Handy–Bessis bounds for a superconducting island with Josephson energy −20 cos φ + 1.6 cos 2φ

A superconducting island has H = 4n² + V in units of its charging energy e²/2C, with V = −20 cos φ + 1.6 cos 2φ. The phase φ has period 2π, and n = −i d/dφ counts Cooper pairs, with no cut-off. V has a local minimum of −18.4 at φ = 0; a local maximum of 21.6 at φ = π. Bound the lowest level, E₀.

Bounds, including derived ones, are rounded outwards (lower ones down, upper ones up). Widths come from the printed numbers.

The lowest state has no node, so cₜ = ∫ψ cos tφ dφ are the moments of a positive measure. For a test function h, (H − E)h = R with
  R = −4h″ + (−20 cos φ + 1.6 cos 2φ − E)h.
At E = E₀, ∫Rψ dφ = 0. Taking h = cos tφ gives
  0.8cₜ₊₂ − 10cₜ₊₁ + [4t² − E]cₜ − 10cₜ₋₁ + 0.8cₜ₋₂ = 0
With c₀ = 1, in terms of E and c₁,
  c₂ = 0.625E + 12.5c₁
  c₃ = (200 + 125E + 2404c₁ + 20Ec₁)/16
  c₄ = (4968 + 2725E + 25E² + 52500c₁ + 1000Ec₁)/32
  c₅ = (88200 + 47125E + 1250E² + 889716c₁ + 33420Ec₁ + 100E²c₁)/64
  c₆ = (635240 + 343385E + 36875E² + 125E³ + 5681700c₁ + 780000Ec₁ + 7500E²c₁)/128

Their Toeplitz matrix must be positive. Where that fails, some h has R > 0, which the integral above forbids at E₀. At E = −14,
  h = 2.5 + cos φ + cos 2φ
  h″ = −cos φ − 4 cos 2φ
  R = 25.8 − 41.2 cos φ + 24 cos 2φ − 9.2 cos 3φ + 0.8 cos 4φ
R is positive, with minimum 0.20 at φ = 0. As h > 0 too, the local energy E + R/h exceeds E, and E₀ > −14 (Barta).
At E = −13.167,
  h = 269 + 362 cos φ + 115.5 cos 2φ + 18 cos 3φ + cos 4φ
  h″ = −362 cos φ − 462 cos 2φ − 162 cos 3φ − 16 cos 4φ
  R = 14.323 − 16.546 cos φ − 0.0115 cos 2φ + 9.606 cos 3φ − 10.433 cos 4φ + 4.4 cos 5φ + 0.8 cos 6φ
R is positive, with minimum 0.40 at φ ≈ ±0.439. Also h > 0, so E₀ > −13.167.
At E = −11,
  h = −1 − 3 cos φ − cos 2φ
  h″ = 3 cos φ + 4 cos 2φ
  R = 18.2 − 17.4 cos φ + 1.4 cos 2φ + 7.6 cos 3φ − 0.8 cos 4φ
R is positive, with minimum 0.91 at φ ≈ ±0.904. Here h changes sign at φ ≈ ±1.57. Kept only where h < 0, so that hR < 0, the test function is a trial state of energy below E, so E₀ < −11.
At E = −13.154,
  h = −290.6 − 396.7 cos φ − 125 cos 2φ − 20 cos 3φ − cos 4φ
  h″ = 396.7 cos φ + 500 cos 2φ + 180 cos 3φ + 16 cos 4φ
  R = 44.4476 − 76.3518 cos φ + 56.99 cos 2φ − 40.44 cos 3φ + 22.846 cos 4φ − 6 cos 5φ − 0.8 cos 6φ
R is positive, with minimum 0.45 at φ ≈ ±0.789. Here h changes sign at φ ≈ ±3.08, so E₀ < −13.154.
The table has the best bounds found as more moments are used, each with an exactly checked h. Diagonalization guides the search for E. The interval's width is relative to the first excitation energy, E₁ − E₀ ≈ 10.4.

moments up to | largest parity block | E₀ | width | seconds
harmonic 2 | 2 | [−18.5, 21.8] | 3.9 | 0.05
harmonic 4 | 3 | [−13.9, −11.8] | 0.20 | 0.03
harmonic 6 | 4 | [−13.1654, −13.1563] | 8.8×10⁻⁴ | 0.03
harmonic 8 | 5 | [−13.160641, −13.160576] | 6.3×10⁻⁶ | 0.06
harmonic 10 | 6 | [−13.1606077, −13.1606071] | 5.8×10⁻⁸ | 0.04

Let E* be the lowest level for V = −20 cos φ + 0.8 cos 2φ. With test functions h,
  R = −4h″ + (−20 cos φ + 0.8 cos 2φ − E)h
  0.4cₜ₊₂ − 10cₜ₊₁ + [4t² − E]cₜ − 10cₜ₋₁ + 0.4cₜ₋₂ = 0
  c₂ = 1.25E + 25c₁
  c₃ = 25 + 31.25E + 614c₁ + 2.5Ec₁
  c₄ = 624 + 731.25E + 3.125E² + 14375c₁ + 125Ec₁
At E = −13.555,
  h = 100.3 + 134.5 cos φ + 47 cos 2φ + 8 cos 3φ + cos 4φ
  h″ = −134.5 cos φ − 188 cos 2φ − 72 cos 3φ − 16 cos 4φ
  R = 33.3665 − 57.8525 cos φ + 44.725 cos 2φ − 29.76 cos 3φ + 16.355 cos 4φ − 6.8 cos 5φ + 0.4 cos 6φ
R is positive, with minimum 0.43 at φ = 0. Also h > 0, so E* > −13.555.
At E = −13.524,
  h = −106.7 − 147.6 cos φ − 50 cos 2φ − 9 cos 3φ − cos 4φ
  h″ = 147.6 cos φ + 200 cos 2φ + 81 cos 3φ + 16 cos 4φ
  R = 12.9892 − 15.1824 cos φ + 4.04 cos 2φ + 5.244 cos 3φ − 7.524 cos 4φ + 6.4 cos 5φ − 0.4 cos 6φ
R is positive, with minimum 0.30 at φ ≈ ±0.594. Here h < 0, so the local energy E + R/h is below E, and E* < −13.524.
Moments up to harmonic 10 put E* in [−13.5408219, −13.5408217], and E* − E₀ in [−0.3802148, −0.3802140].